A quantum dot of 19 unit cubes in three layers

Layer 1:
· A B ·
· C D ·
· E F ·

Layer 2:
· G H ·
I J K ·
L M N ·

Layer 3:
· · · ·
· O P Q
· R S ·

Layers are stacked along z, with x to the right and y up the page. Bound the lowest eigenvalue λ of the continuum −∇² in the union of A to S, with ψ = 0 on its surface. Is the seven-point finite-difference eigenvalue a bound here?

Bounds are rounded outwards (lower ones down, upper ones up). Gaps come from the printed bounds.

Enlarging the dot lowers λ, so the enclosing 4×3×3 box gives λ ≥ π²(1/16 + 1/9 + 1/9) ≥ 2.810. The ball of the same volume 19, with a radius just under 1.6554, lies lower too (Faber–Krahn), so λ ≥ π²/1.6554² ≥ 3.601. Along a wall-to-wall chord of length ℓ, the kinetic energy is at least π²/ℓ² per unit probability. Summed over the axis-parallel chords through a point, 1/ℓ² is 1/9 + 1/9 + 1/9 = 1/3 in J, K, M and N; 1/9 + 1/9 + 1/4 = 17/36 in C, D, E, F, O and P; 1/9 + 1/4 + 1/4 = 11/18 in A, B, G, H, R and S; 1/9 + 1/4 + 1 = 49/36 in I and L; 1/9 + 1 + 1 = 19/9 in Q. So λ ≥ π²/3 ≥ 3.289.

A plane section, which costs at least its own lowest level (certified separately), can replace two of the chords. Each cube then pays for its section and for the chord normal to it.

normal | sections and their lower bounds | a cheapest cube | λ ≥
x | ACEGJMOR, BDFHKNPS 2.72; IL 12.33; Q 19.73 | J: 2.72 + π²/9 | 3.81
y | CDIJKOPQ 3.20; EFLMNRS 3.26; ABGH 4.93 | C: 3.20 + π²/9 | 4.29
z | GHIJKLMN 2.72; ABCDEF 3.56; OPQRS 4.69 | J: 2.72 + π²/9 | 3.81

The inscribed 2×3×2 box ABCDEFGHJKMN gives λ ≤ 11π²/18 ≤ 6.032. A better trial state mixes the normalized ground states of three boxes, each extended by zero: u₁ on ABCDEFGHJKMN (2×3×2, level 6.032), u₂ on CDEFJKMNOPRS (2×2×3, level 6.032) and u₃ on IJKLMN (3×2×1, level 13.44). Where they overlap, (∫uᵢuⱼ, ∫∇uᵢ·∇uⱼ) is (0.656, 3.06) for u₁u₂; (0.394, 1.84) for u₁u₃; (0.580, 2.71) for u₂u₃. These are rounded to the safe side, and ψ = 10u₁ + 10u₂ + u₃ has ∫ψ² ≥ 351.68 and ∫|∇ψ|² ≤ 1922.84, so λ ≤ 5.468.

Hersch's method gives each shared face its own number p, and adds p∫ψ² over that face to the energy on one side and −p∫ψ² on the other, which changes nothing in total. Each cube then separates into intervals with these Robin coefficients at their ends (∞ at walls), and λ is at least the lowest cube's level. The table gives each interval's two coefficients and its ground state, with rounded constants and coordinates measured within the cube, and adds up the exact levels, each rounded down.

cube | x ends: ground state | y | z | level ≥
A | (∞, 0.1): sin(1.63x) | (−0.7, ∞): sin(0.921(1−y)) | (∞, −0.5): sin(1.17z) | 2.66 + 0.84 + 1.35 = 4.85
B | (−0.1, ∞): sin(1.50(1−x)) | (−0.7, ∞): sin(0.921(1−y)) | (∞, −0.4): sin(1.26z) | 2.26 + 0.84 + 1.59 = 4.69
C | (∞, 0.2): sin(1.69x) | (0.4, 0.7): cos(0.995y − 0.38) | (∞, −0.7): sin(0.921z) | 2.85 + 0.99 + 0.84 = 4.68
D | (−0.2, ∞): sin(1.43(1−x)) | (0.5, 0.7): cos(1.04y − 0.45) | (∞, −0.4): sin(1.26z) | 2.05 + 1.08 + 1.59 = 4.72
E | (∞, 0.2): sin(1.69x) | (∞, −0.4): sin(1.26y) | (∞, −0.9): sin(0.542z) | 2.85 + 1.59 + 0.29 = 4.73
F | (−0.2, ∞): sin(1.43(1−x)) | (∞, −0.5): sin(1.17y) | (∞, −0.5): sin(1.17z) | 2.05 + 1.35 + 1.35 = 4.75
G | (∞, 0.1): sin(1.63x) | (−1.4, ∞): sinh(1.14(1−y)) | (0.5, ∞): sin(1.84(1−z)) | 2.66 − 1.31 + 3.37 = 4.72
H | (−0.1, ∞): sin(1.50(1−x)) | (−1.2, ∞): sinh(0.790(1−y)) | (0.4, ∞): sin(1.79(1−z)) | 2.26 − 0.63 + 3.20 = 4.83
I | (∞, −2.9): sinh(2.88x) | (0.6, ∞): sin(1.88(1−y)) | (∞, ∞): sin(πz) | −8.31 + 3.53 + 9.86 = 5.08
J | (2.9, 0.1): sin(1.25x + 0.41) | (0.4, 1.4): cos(1.19y − 0.32) | (0.7, 1.4): cos(1.31z − 0.49) | 1.55 + 1.41 + 1.71 = 4.67
K | (−0.1, ∞): sin(1.50(1−x)) | (0.4, 1.2): cos(1.14y − 0.34) | (0.4, 0.9): cos(1.06z − 0.36) | 2.26 + 1.31 + 1.12 = 4.69
L | (∞, −2.5): sinh(2.46x) | (∞, −0.6): sin(1.05y) | (∞, ∞): sin(πz) | −6.08 + 1.10 + 9.86 = 4.88
M | (2.5, 0.1): sin(1.20x + 0.45) | (∞, −0.4): sin(1.26y) | (0.9, 1): cos(1.28z − 0.61) | 1.45 + 1.59 + 1.63 = 4.67
N | (−0.1, ∞): sin(1.50(1−x)) | (∞, −0.4): sin(1.26y) | (0.5, 0.5): cos(0.960z − 0.48) | 2.26 + 1.59 + 0.92 = 4.77
O | (∞, 0.3): sin(1.74x) | (0.3, ∞): sin(1.74(1−y)) | (−1.4, ∞): sinh(1.14(1−z)) | 3.03 + 3.03 − 1.31 = 4.75
P | (−0.3, 3.8): sin(1.02(1−x) + 0.26) | (0.5, ∞): sin(1.84(1−y)) | (−0.9, ∞): sin(0.542(1−z)) | 1.04 + 3.37 + 0.29 = 4.70
Q | (−3.8, ∞): sinh(3.80(1−x)) | (∞, ∞): sin(πy) | (∞, ∞): sin(πz) | −14.42 + 9.86 + 9.86 = 5.30
R | (∞, 0.2): sin(1.69x) | (∞, −0.3): sin(1.35y) | (−1, ∞): (1−z) | 2.85 + 1.82 = 4.67
S | (−0.2, ∞): sin(1.43(1−x)) | (∞, −0.5): sin(1.17y) | (−0.5, ∞): sin(1.17(1−z)) | 2.05 + 1.35 + 1.35 = 4.75

Hence λ ≥ 4.67, set by J, M and R, which beats the planes' 4.29. Subdividing tightens this. Each row below uses the optimal p on its grid for the lower bound, and Rayleigh–Ritz with piecewise triquadratic functions for the upper one. Graded parts grow as 1:3:5 from both ends.

parts per side | numbers p | functions | lower | upper | gap/upper | time
1 | 32 | 71 | 4.72 | 5.03 | 6.2% | 10 ms
2 equal | 356 | 855 | 4.80 | 4.98 | 3.6% | 70 ms
4 equal | 3248 | 8207 | 4.877 | 4.958 | 1.6% | 1.3 s
4 graded | 3248 | 8207 | 4.897 | 4.953 | 1.1% | 1.6 s
6 graded | 11412 | 29351 | 4.921 | 4.950 | 0.59% | 18 s

On a box, the seven-point Laplacian always underestimates λ. On this region it gives, in floating point:

spacing | inner points | eigenvalue | verdict
1/2 | 71 | 4.973 | too high
1/3 | 317 | 5.001 | too high
1/4 | 855 | 4.998 | too high
1/6 | 3263 | 4.986 | too high
1/8 | 8207 | 4.977 | too high

So it is not a lower bound here.